Two charged anyons with statistics parameter 1/4 in a trap, between two solvable couplings

Two anyons in a plane gain the phase exp(iπα), α = 1/4, on exchange, and their wavefunction vanishes at contact. They have H = ½(p₁² + p₂² + r₁² + r₂²) + V in oscillator units, with V = 8/r at distance r. E is the lowest level with relative angular momentum α and an unexcited centre of mass.

Bounds are rounded outwards (lower ones down, upper ones up), and λ's fraction of the way between the solvable couplings is rounded down. Relative errors come from the printed numbers.

Write the state as f(r) times the free r^(1/4) exp(−r²/4). On f, H = 9/4 + K + V, and means ⟨…⟩ have the weight r^(3/2) exp(−r²/2). Here Krᵏ = k rᵏ − k(k + 1/2) rᵏ⁻². With V = λ/r and ε = E − 9/4, f = Σcₖrᵏ needs k(k + 1/2)cₖ = λcₖ₋₁ + (k − 2 − ε)cₖ₋₂, with c₀ = 1.

To end at degree 4 the series needs ε = 4, and then c₁ = (2/3)λ, c₂ = −4/5 + (2/15)λ², c₃ = −(4/15)λ + (4/315)λ³, c₄ = 4/45 − (4/135)λ² + (2/2835)λ⁴ and c₅ = (32/2475)λ − (16/10395)λ³ + (4/155925)λ⁵. The largest zero of c₅, λ² = 30 + √396, λ ≈ 7.06398, gives the nodeless ground state f ≈ 1 + 4.709r + 5.853r² + 2.592r³ + 0.3670r⁴.

To end at degree 5 the series needs ε = 5, and then c₁ = (2/3)λ, c₂ = −1 + (2/15)λ², c₃ = −(22/63)λ + (4/315)λ³, c₄ = 1/6 − (118/2835)λ² + (2/2835)λ⁴, c₅ = (109/3465)λ − (76/31185)λ³ + (4/155925)λ⁵ and c₆ = −1/234 + (2279/1216215)λ² − (14/173745)λ⁴ + (4/6081075)λ⁶. The largest zero of c₆, λ ≈ 9.61480, gives likewise f ≈ 1 + 6.410r + 11.33r² + 7.929r³ + 2.348r⁴ + 0.2442r⁵.

ε(λ) is concave, being a minimum of linear functions, and λ = 8 lies at least 0.36694 of the way from 7.06398 to 9.61480, so ε ≥ 4 + 0.36694 ≥ 4.366. The two exact states, used as trial states, give the tangents 4 + 0.93602 × 0.41360 ≤ 4.3872 and 5 − 1.6148 × 0.37322 ≤ 4.3974, whose slopes are their means of 1/r. The chord can be rescaled. Give the first problem 0.64 of the relative kinetic energy and 0.606 of the trap, and the second the rest. They use 7.06398(0.64³ × 0.606)^¼ + 9.61480(0.36³ × 0.394)^¼ ≈ 8.0000 of λ, so ε ≥ (21/4)√(0.64 × 0.606) + (25/4)√(0.36 × 0.394) − 5/4 ≥ 4.3733.

At λ = 8 itself, take ε = 4.36, the best from a scan, and stop at degree 5, working with exact coefficients and rounding only for display:
f ≈ 1 + (16/3)r + 7.6613r² + 4.1305r³ + 0.83131r⁴ + 0.037562r⁵
(K + V − 4.36)f ≈ 0.001221r⁴ + 0.02404r⁵.
Both are positive, so Barta gives ε ≥ 4.36.
With 4.479 and degree 4:
f ≈ 1 + (16/3)r + 7.6375r² + 4.0520r³ + 0.74901r⁴
(K + V − 4.479)f ≈ −0.0007405r³ − 0.3588r⁴.
Their signs differ everywhere, so the mean energy is lower and ε ≤ 4.479.

⟨Krᵏ⟩ = 0 and ⟨r⟩ = μ = √2 Γ(7/4)/Γ(5/4) ≈ 1.433966 give ⟨r²⟩ = 5/2, ⟨r³⟩ = (7/2)μ, ⟨r⁴⟩ = 45/4, ⟨r⁵⟩ = (77/4)μ, ⟨r⁶⟩ = 585/8, ⟨r⁷⟩ = (1155/8)μ and ⟨r⁸⟩ = 9945/16, and so on. So Barta's unrounded f has ⟨f²⟩ ≈ 8249.7, mean 4.36 + 0.01911907 and variance 0.0001057. The series ends at degree 6 with one change of sign at λ ≈ 7.606, where the second level is therefore at least 6, and it rises with λ, so Temple subtracts 0.0001057/(6 − 4.37911907).

Against the estimate ε ≈ 4.37905960 from 14 powers:
method | ε | relative error
chord | ≥ 4.366 | 0.30%
rescaled chord | ≥ 4.3733 | 0.13%
series of degree 5 | ≥ 4.36 | 0.44%
Temple | ≥ 4.3790538 | 0.00013%
better tangent | ≤ 4.3872 | 0.19%
series of degree 4 | ≤ 4.479 | 2.3%
mean of Barta's f | ≤ 4.379120 | 0.0014%
Hence 6.6290538 ≤ E ≤ 6.629120.